Masses 1, 2, 4, 4 and 5 with charges 2, 1, 1, 3 and 3 in a 3D trap, at coupling 0.2

In the 3D continuum (ħ = 1), with no exchange symmetry imposed,
H = p₁²/2 + p₂²/4 + p₃²/8 + p₄²/8 + p₅²/10 + r₁² + r₂²/2 + r₃²/2 + 3r₄²/2 + 3r₅²/2 + 0.4/r₁₂ + 0.4/r₁₃ + 1.2/r₁₄ + 1.2/r₁₅ + 0.2/r₂₃ + 0.6/r₂₄ + 0.6/r₂₅ + 0.6/r₃₄ + 0.6/r₃₅ + 1.8/r₄₅.
Bound the lowest energy E.

Final and intermediate bounds are rounded outwards (lower ones down, upper ones up), with their coefficients rounded in the safe direction. Gaps come from the printed bounds.

1. No repulsion. Dropping the positive repulsion leaves independent oscillators, so E ≥ (3/2)(√2 + √2/2 + 1/2 + √3/2 + √15/5) ≥ 6.392.

2. Tangents. By convexity in r², g/r ≥ 3g/(2d) − gr²/(2d³):
d = 1.7: 0.4/r₁₂ ≥ 0.3529 − 0.082r₁₂²/2
d = 1.6: 0.4/r₁₃ ≥ 0.375 − 0.098r₁₃²/2
d = 1.5: 1.2/r₁₄ ≥ 1.2 − 0.356r₁₄²/2
d = 1.5: 1.2/r₁₅ ≥ 1.2 − 0.356r₁₅²/2
d = 2: 0.2/r₂₃ ≥ 0.15 − 0.025r₂₃²/2
d = 1.5: 0.6/r₂₄ ≥ 0.6 − 0.178r₂₄²/2
d = 1.5: 0.6/r₂₅ ≥ 0.6 − 0.178r₂₅²/2
d = 1.4: 0.6/r₃₄ ≥ 0.6428 − 0.219r₃₄²/2
d = 1.4: 0.6/r₃₅ ≥ 0.6428 − 0.219r₃₅²/2
d = 1.3: 1.8/r₄₅ ≥ 2.0769 − 0.820r₄₅²/2
The potential is then at least 7.8404 + Σ Kᵢⱼrᵢ·rⱼ/2, with K = [1.108, 0.082, 0.098, 0.356, 0.356; 0.082, 0.537, 0.025, 0.178, 0.178; 0.098, 0.025, 0.439, 0.219, 0.219; 0.356, 0.178, 0.219, 1.427, 0.82; 0.356, 0.178, 0.219, 0.82, 1.427].

3. A sum of squares. For symmetric B and the mass matrix M, Σ ‖(∇ⱼ + (Br)ⱼ)ψ‖²/(2mⱼ) ≥ 0 says that the kinetic energy plus r·BM⁻¹Br/2 is at least (3/2)Σ Bᵢᵢ/mᵢ. B = [1.03, 0.04, 0.06, 0.2, 0.21; 0.04, 1.01, 0.01, 0.14, 0.14; 0.06, 0.01, 1.26, 0.2, 0.21; 0.2, 0.14, 0.2, 2.23, 0.72; 0.21, 0.14, 0.21, 0.72, 2.47] leaves
K − BM⁻¹B = [0.02658, 0.00757, −0.00172, 0.00246, −0.00599; 0.00757, 0.016505, 0.00152, 0.00059, 0.004015; −0.00172, 0.00152, 0.01963, 0.00156, −0.00019; 0.00246, 0.00059, 0.00156, 0.020295, 0.00062; −0.00599, 0.004015, −0.00019, 0.00062, 0.012295],
which is diagonally dominant, hence nonnegative. Dropping it, E ≥ 7.8404 + (3/2)(1.03 + 1.01/2 + 1.26/4 + 2.23/4 + 2.47/5) ≥ 12.192.

4. A Gaussian trial state. In exp(−r·Cr/20), ⟨pᵢ²⟩ = 0.15Cᵢᵢ, and each Cartesian component has the covariance 5C⁻¹. A component of rᵢⱼ has the variance σ² = 5(C⁻¹ᵢᵢ + C⁻¹ⱼⱼ − 2C⁻¹ᵢⱼ), and ⟨1/rᵢⱼ⟩ = √(2/π)/σ. Take C = [10, 1, 1, 2, 2; 1, 9, 0, 2, 2; 1, 0, 12, 2, 2; 2, 2, 2, 21, 8; 2, 2, 2, 8, 23], whose leading minors are 10, 89, 1059, 21135, 412809, with C⁻¹ = [42900, −3684, −2763, −2610, −2262; −3684, 47621, 1315, −3240, −2808; −2763, 1315, 35387, −2430, −2106; −2610, −3240, −2430, 23253, −7368; −2262, −2808, −2106, −7368, 21135]/412809.
Kinetic energy: 0.075(10 + 9/2 + 12/4 + 21/4 + 23/5) ≤ 2.0513
Trap: (15/2)(2·42900 + 47621 + 35387 + 3·23253 + 3·21135)/412809 ≤ 5.4863
Repulsion: √(165123.6/π)·(0.4/√97889 + 0.4/√83813 + 1.2/√71373 + 1.2/√68559 + 0.2/√80378 + 0.6/√77354 + 0.6/√74372 + 0.6/√63500 + 0.6/√60734 + 1.8/√59124) ≤ 6.6523
So E ≤ 2.0513 + 5.4863 + 6.6523 ≤ 14.190.

Result: 12.192 ≤ E ≤ 14.190. The gap is 25.6% of the trial energy's rise above step 1, 7.798.

Second case. With no exchange symmetry imposed,
H = p₁²/2 + p₂²/4 + p₃²/8 + p₄²/8 + p₅²/10 + r₁² + r₂²/2 + r₃²/2 + 3r₄²/2 + 3r₅²/2 + 1/r₁₂ + 1/r₁₃ + 3/r₁₄ + 3/r₁₅ + 0.5/r₂₃ + 1.5/r₂₄ + 1.5/r₂₅ + 1.5/r₃₄ + 1.5/r₃₅ + 4.5/r₄₅.

1. No repulsion. Dropping the positive repulsion leaves independent oscillators, so E ≥ (3/2)(√2 + √2/2 + 1/2 + √3/2 + √15/5) ≥ 6.39.

2. Tangents. By convexity in r², g/r ≥ 3g/(2d) − gr²/(2d³):
d = 2: 1/r₁₂ ≥ 0.75 − 0.125r₁₂²/2
d = 2: 1/r₁₃ ≥ 0.75 − 0.125r₁₃²/2
d = 1.8: 3/r₁₄ ≥ 2.5 − 0.515r₁₄²/2
d = 1.8: 3/r₁₅ ≥ 2.5 − 0.515r₁₅²/2
d = 2: 0.5/r₂₃ ≥ 0.375 − 0.063r₂₃²/2
d = 2: 1.5/r₂₄ ≥ 1.125 − 0.188r₂₄²/2
d = 2: 1.5/r₂₅ ≥ 1.125 − 0.188r₂₅²/2
d = 1.8: 1.5/r₃₄ ≥ 1.25 − 0.258r₃₄²/2
d = 1.8: 1.5/r₃₅ ≥ 1.25 − 0.258r₃₅²/2
d = 1.7: 4.5/r₄₅ ≥ 3.970 − 0.916r₄₅²/2
The potential is then at least 15.595 + Σ Kᵢⱼrᵢ·rⱼ/2, with K = [0.72, 0.125, 0.125, 0.515, 0.515; 0.125, 0.436, 0.063, 0.188, 0.188; 0.125, 0.063, 0.296, 0.258, 0.258; 0.515, 0.188, 0.258, 1.123, 0.916; 0.515, 0.188, 0.258, 0.916, 1.123].

3. A sum of squares. B = [0.8, 0.08, 0.08, 0.35, 0.36; 0.08, 0.9, 0.06, 0.14, 0.15; 0.08, 0.06, 0.99, 0.26, 0.26; 0.35, 0.14, 0.26, 1.78, 0.92; 0.36, 0.15, 0.26, 0.92, 1.93] leaves
K − BM⁻¹B = [0.018655, 0.00075, −0.00267, 0.00221, −0.00366; 0.00075, 0.0143, −0.00215, 0.0032, −0.0023; −0.00267, −0.00215, 0.012355, −0.00209, 0.00019; 0.00221, 0.0032, −0.00209, 0.01242, −0.00192; −0.00366, −0.0023, 0.00019, −0.00192, 0.00867],
which is diagonally dominant, hence nonnegative. Dropping it, E ≥ 15.595 + (3/2)(0.8 + 0.9/2 + 0.99/4 + 1.78/4 + 1.93/5) ≥ 19.08.

4. A Gaussian trial state. Take C = [8, 1, 1, 4, 4; 1, 7, 1, 2, 2; 1, 1, 8, 3, 3; 4, 2, 3, 17, 9; 4, 2, 3, 9, 18], whose leading minors are 8, 55, 427, 5972, 74196, with C⁻¹ = [10964, −640, −92, −1692, −1504; −640, 11183, −827, −693, −616; −92, −827, 10199, −1143, −1016; −1692, −693, −1143, 6399, −2556; −1504, −616, −1016, −2556, 5972]/74196.
Kinetic energy: 0.075(8 + 7/2 + 8/4 + 17/4 + 18/5) ≤ 1.602
Trap: (15/2)(2·10964 + 11183 + 10199 + 3·6399 + 3·5972)/74196 ≤ 8.130
Repulsion: √(29678.4/π)·(1/√23427 + 1/√21347 + 3/√20747 + 3/√19944 + 0.5/√23036 + 1.5/√18968 + 1.5/√18387 + 1.5/√18884 + 1.5/√18203 + 4.5/√17483) ≤ 13.293
So E ≤ 1.602 + 8.130 + 13.293 ≤ 23.03.

Result: 19.08 ≤ E ≤ 23.03. The gap is 23.7% of the trial energy's rise above step 1, 16.64.

Third case. With no exchange symmetry imposed,
H = p₁²/2 + p₂²/4 + p₃²/8 + p₄²/8 + p₅²/10 + r₁² + r₂²/2 + r₃²/2 + 3r₄²/2 + 3r₅²/2 + 2/r₁₂ + 2/r₁₃ + 6/r₁₄ + 6/r₁₅ + 1/r₂₃ + 3/r₂₄ + 3/r₂₅ + 3/r₃₄ + 3/r₃₅ + 9/r₄₅.

1. No repulsion. As in the last case.

2. Tangents. By convexity in r², g/r ≥ 3g/(2d) − gr²/(2d³):
d = 2.4: 2/r₁₂ ≥ 1.25 − 0.145r₁₂²/2
d = 2.3: 2/r₁₃ ≥ 1.304 − 0.165r₁₃²/2
d = 2.2: 6/r₁₄ ≥ 4.090 − 0.564r₁₄²/2
d = 2.2: 6/r₁₅ ≥ 4.090 − 0.564r₁₅²/2
d = 2.3: 1/r₂₃ ≥ 0.652 − 0.083r₂₃²/2
d = 2.2: 3/r₂₄ ≥ 2.045 − 0.282r₂₄²/2
d = 2.2: 3/r₂₅ ≥ 2.045 − 0.282r₂₅²/2
d = 2.2: 3/r₃₄ ≥ 2.045 − 0.282r₃₄²/2
d = 2.2: 3/r₃₅ ≥ 2.045 − 0.282r₃₅²/2
d = 2.2: 9/r₄₅ ≥ 6.136 − 0.846r₄₅²/2
The potential is then at least 25.702 + Σ Kᵢⱼrᵢ·rⱼ/2, with K = [0.562, 0.145, 0.165, 0.564, 0.564; 0.145, 0.208, 0.083, 0.282, 0.282; 0.165, 0.083, 0.188, 0.282, 0.282; 0.564, 0.282, 0.282, 1.026, 0.846; 0.564, 0.282, 0.282, 0.846, 1.026].

3. A sum of squares. B = [0.67, 0.09, 0.12, 0.44, 0.45; 0.09, 0.55, 0.07, 0.28, 0.29; 0.12, 0.07, 0.69, 0.3, 0.31; 0.44, 0.28, 0.3, 1.59, 0.79; 0.45, 0.29, 0.31, 0.79, 1.72] leaves
K − BM⁻¹B = [0.01655, 0.00095, −0.00015, 0.0016, −0.00155; 0.00095, 0.011005, 0.001895, 0.00303, 0.001265; −0.00015, 0.001895, 0.010405, −0.00058, −0.001515; 0.0016, 0.00303, −0.00058, 0.013855, −0.001635; −0.00155, 0.001265, −0.001515, −0.001635, 0.00972],
which is diagonally dominant, hence nonnegative. Dropping it, E ≥ 25.702 + (3/2)(0.67 + 0.55/2 + 0.69/4 + 1.59/4 + 1.72/5) ≥ 28.49.

4. A Gaussian trial state. Take C = [8, 1, −1, 4, 4; 1, 6, 1, 3, 3; −1, 1, 9, 4, 5; 4, 3, 4, 14, 9; 4, 3, 5, 9, 15], whose leading minors are 8, 47, 407, 3691, 28022, with C⁻¹ = [4869, 67, 1701, −1113, −1211; 67, 5359, 127, −775, −667; 1701, 127, 4479, −855, −1459; −1113, −775, −855, 3673, −1467; −1211, −667, −1459, −1467, 3691]/28022.
Kinetic energy: 0.075(8 + 6/2 + 9/4 + 14/4 + 15/5) ≤ 1.482
Trap: (15/2)(2·4869 + 5359 + 4479 + 3·3673 + 3·3691)/28022 ≤ 11.153
Repulsion: √(11208.8/π)·(2/√10094 + 2/√5946 + 6/√10768 + 6/√10982 + 1/√9584 + 3/√10582 + 3/√10384 + 3/√9862 + 3/√11088 + 9/√10298) ≤ 22.527
So E ≤ 1.482 + 11.153 + 22.527 ≤ 35.17.

Result: 28.49 ≤ E ≤ 35.17. The gap is 23.2% of the trial energy's rise above step 1, 28.78.